An infinite octahedral (1T) layer of SnI₂, with a cell of 8.7 bohr and model ions

The sheet has two axes of 8.7 bohr at 120°, and each cell holds Sn at (0, 0, 0) and I at ±(1/3, 2/3, 3.25), given as two fractions of those axes and a height z in bohr. The atoms are clamped model ions, with Z = 4, r_c = 1.1 for Sn, and Z = 7, r_c = 1 for I. They repel as point charges, and attract an electron by −Z[erf(2r/r_c + 2) + erf(2r/r_c − 2)]/2r. Electrons, N = 18 per cell, move in all of three-dimensional space with kinetic energy p²/2 and repulsion 1/r (atomic units). Bound the ground-state energy per cell, e, in the limit of large periodic supercells. Then do the same for a second geometry (sheet of corner-sharing squares), with N = 18. That sheet has two perpendicular axes of 11.2 bohr, and each cell holds Sn at (0, 0, 0) and I at (1/2, 0, 0), (0, 1/2, 0), given as two fractions of those axes and a height z in bohr.

Bounds are rounded outwards (lower ones down, upper ones up). Gaps, percentages and bounds on energy differences come from the printed numbers.

From below. Replace the repulsion by erf(r/s)/r with s = 1.7, which is smaller and has a positive Fourier transform. Its energy then lies above its tangent at any reference charge (Onsager). Neutralize each ion by Gaussian clouds ∝ exp(−r²/w²), with the charges Sn 2.2 (w = 2.5) + 1.8 (w = 2.7); I 7 (w = 1.9). The electrons become independent, and a cloud of charge q adds q erf(r/√(w² + s²))/r to its ion's potential, which makes it short-ranged:

r | 0.5 | 1 | 2 | 3 | 5
Sn | 0.95 | −0.19 | −0.70 | −0.23 | −0.018
I | 2.0 | −0.55 | −0.93 | −0.22 | −0.0078

The constants per cell are −N/(s√π) = −5.974 for the electrons' self-energy, −19.625 for the clouds', and 0.585 from the leftover repulsions Σqq′ erfc(d/√(w² + w′² + s²))/d between sites at distance d. They come from these pairs, at unrounded d:

pair | d | number per cell | energy
Sn–I | 5.983 | 6 | 0.562
I–I | 8.215 | 3 | 0.005
Sn–Sn | 8.700 | 3 | 0.013
I–I | 8.700 | 6 | 0.004
others | – | – | 0.0007

Neumann walls can only lower the levels, so cut space at a centred slab of thickness 17. Outside it the potential exceeds −0.0049, so nothing there lies below the Fermi level, −0.161. Each screened ion's potential is negative from the walls on, so adding its mirror images lowers the potential inside and makes it periodic. Those bands are certified with 2030 cosine and plane waves, where a Schur complement for the others costs 0.019, and on 81 k-points, where concavity in k costs 0.026. With both allowances they sum to at least −5.621, and the occupied ones, with all but the farthest waves' part of that complement, are:

band | near k = 0 | sampled range | electrons | energy
1 | −0.577 | −0.577 to −0.560 | 2 | −1.134
2 | −0.561 | −0.561 to −0.558 | 2 | −1.118
3 | −0.324 | −0.350 to −0.324 | 2 | −0.682
4 | −0.217 | −0.269 to −0.217 | 2 | −0.514
5 | −0.217 | −0.261 to −0.217 | 2 | −0.488
6 | −0.217 | −0.249 to −0.217 | 2 | −0.464
7 | −0.217 | −0.221 to −0.213 | 2 | −0.434
8 | −0.213 | −0.215 to −0.211 | 2 | −0.424
9 | −0.180 | −0.180 to −0.161 | 2 | −0.335
The energies total −5.593. Concavity, the farthest waves and rounding take off another 0.028.

From above. Take Bloch orbitals that vanish on the walls (1909 waves, periodic parts frozen around each of 25 k-points). Confining the electric field to the slab can only raise its energy (Thomson), which bounds the electrostatics by an Ewald sum over mirror images, whose cores only repel. The freezing damps exchange at separation r by no more than a factor 1 − (r/20)², and what lies beyond is negative and dropped.

trial state | kinetic | ions and Hartree ≤ | exchange ≤ | e ≤ | time
unpolarized | 7.426 | −28.532 | −4.882 | −25.98 | 29 s

The lower bound depends on the clouds as follows, each with its own s. The sums list the three constants in the order above, and gaps are relative to the trial state's exchange energy.

clouds | s | constants + bands | e ≥ | gap to −25.98, over 4.882 | time
points (w = 0) | 2.6 | −3.906 − 24.738 + 0.032 − 5.377 | −33.99 | 164% | 15 s
Sn 4 (w = 2.6); I 7 (w = 1.9) | 1.7 | −5.974 − 19.617 + 0.588 − 5.632 | −30.64 | 95% | 14 s
Sn 2.2 (w = 2.5) + 1.8 (w = 2.7); I 7 (w = 1.9) | 1.7 | −5.974 − 19.625 + 0.585 − 5.621 | −30.64 | 95% | 15 s

At fixed clouds, s trades two losses, measured here in the best trial state: the dropped repulsion erfc(r/s)/r, mirror images included, and the energy of the density's fluctuations about its mean.

s | dropped repulsion | fluctuations | constants + bands | e ≥
0.77 | 0.436 | 8.69 | −13.189 − 22.193 + 0.303 − 1.206 | −36.29
1.2 | 1.06 | 4.37 | −8.463 − 21.131 + 0.396 − 2.481 | −31.68
1.7 | 2.10 | 2.36 | −5.974 − 19.625 + 0.585 − 5.621 | −30.64
2.1 | 3.14 | 1.58 | −4.836 − 18.351 + 0.818 − 8.717 | −31.09
2.5 | 4.32 | 1.11 | −4.062 − 17.101 + 1.150 − 12.062 | −32.08

The walls can also be moved in. The spreads are the electrons' uncertified rms z.

slab | potential outside ≥ | e ≥ (Neumann) | spread | e ≤ (Dirichlet) | spread
13 | −0.16 | −30.85 | 3.33 | −25.74 | 3.14
15 | −0.031 | −30.67 | 3.26 | −25.95 | 3.21
17 | −0.0049 | −30.64 | 3.23 | −25.98 | 3.23

So −30.64 ≤ e ≤ −25.98, a gap of 0.259 per electron. Per cell it is 95% of the trial exchange energy and 18% of the upper bound's size. Narrowing the slab to 13 costs 0.21 below and 0.24 above. At s = 1.7 the two losses make up 45.1% and 50.6% of the gap, and the band sum's allowances 1.0%, which leaves 3.3% for the rest.

The second sheet. With s = 1.7 and the clouds Sn 4 (w = 2.6); I 7 (w = 1.9), the pair terms include 0.593 from 4 Sn–I at 5.600 and 0.011 from 4 I–I at 7.920. In a slab of 12, the floor outside is −0.0063 and the bands fill to −0.146:

band | parity | near k = 0 | sampled range | electrons | energy
1 | even in z | −0.576 | −0.576 to −0.566 | 2 | −1.141
2 | even in z | −0.557 | −0.564 to −0.557 | 2 | −1.123
3 | even in z | −0.322 | −0.387 to −0.322 | 2 | −0.716
4 | even in z | −0.295 | −0.295 to −0.247 | 2 | −0.557
5 | even in z | −0.270 | −0.270 to −0.219 | 2 | −0.466
6 | odd in z | −0.223 | −0.223 to −0.210 | 2 | −0.432
7 | odd in z | −0.201 | −0.208 to −0.201 | 2 | −0.411
8 | even in z | −0.202 | −0.206 to −0.183 | 2 | −0.398
9 | even in z | −0.199 | −0.199 to −0.146 | 2 | −0.363
The energies total −5.607. Concavity, the farthest waves and rounding take off another 0.041.

trial state | kinetic | ions and Hartree ≤ | exchange ≤ | e ≤ | time
unpolarized | 7.523 | −28.557 | −4.890 | −25.92 | 9 s

clouds | s | constants + bands | e ≥ | gap to −25.92, over 4.890 | time
points (w = 0) | 2.6 | −3.906 − 24.738 + 0.047 − 5.423 | −34.02 | 166% | 5 s
Sn 4 (w = 2.6); I 7 (w = 1.9) | 1.7 | −5.974 − 19.617 + 0.604 − 5.648 | −30.64 | 97% | 4 s
Sn 2.2 (w = 2.3) + 1.8 (w = 3); I 7 (w = 1.9) | 1.7 | −5.974 − 19.611 + 0.641 − 5.692 | −30.64 | 97% | 4 s

s | dropped repulsion | fluctuations | constants + bands | e ≥
0.77 | 0.443 | 8.68 | −13.189 − 22.184 + 0.337 − 1.258 | −36.30
1.2 | 1.07 | 4.37 | −8.463 − 21.122 + 0.428 − 2.510 | −31.67
1.7 | 2.12 | 2.37 | −5.974 − 19.617 + 0.604 − 5.648 | −30.64
2.1 | 3.15 | 1.58 | −4.836 − 18.345 + 0.814 − 8.736 | −31.11
2.5 | 4.31 | 1.12 | −4.062 − 17.095 + 1.099 − 12.039 | −32.10

slab | potential outside ≥ | e ≥ (Neumann) | spread | e ≤ (Dirichlet) | spread
7 | −0.34 | −32.12 | some at the floor | −25.45 | 1.26
10 | −0.034 | −30.66 | 1.40 | −25.89 | 1.41
12 | −0.0063 | −30.64 | 1.38 | −25.92 | 1.44

So −30.64 ≤ e ≤ −25.92, a gap of 0.262 per electron. Per formula unit, the second energy minus the first lies between −4.66 and 4.72, though the upper bounds alone differ by 0.06.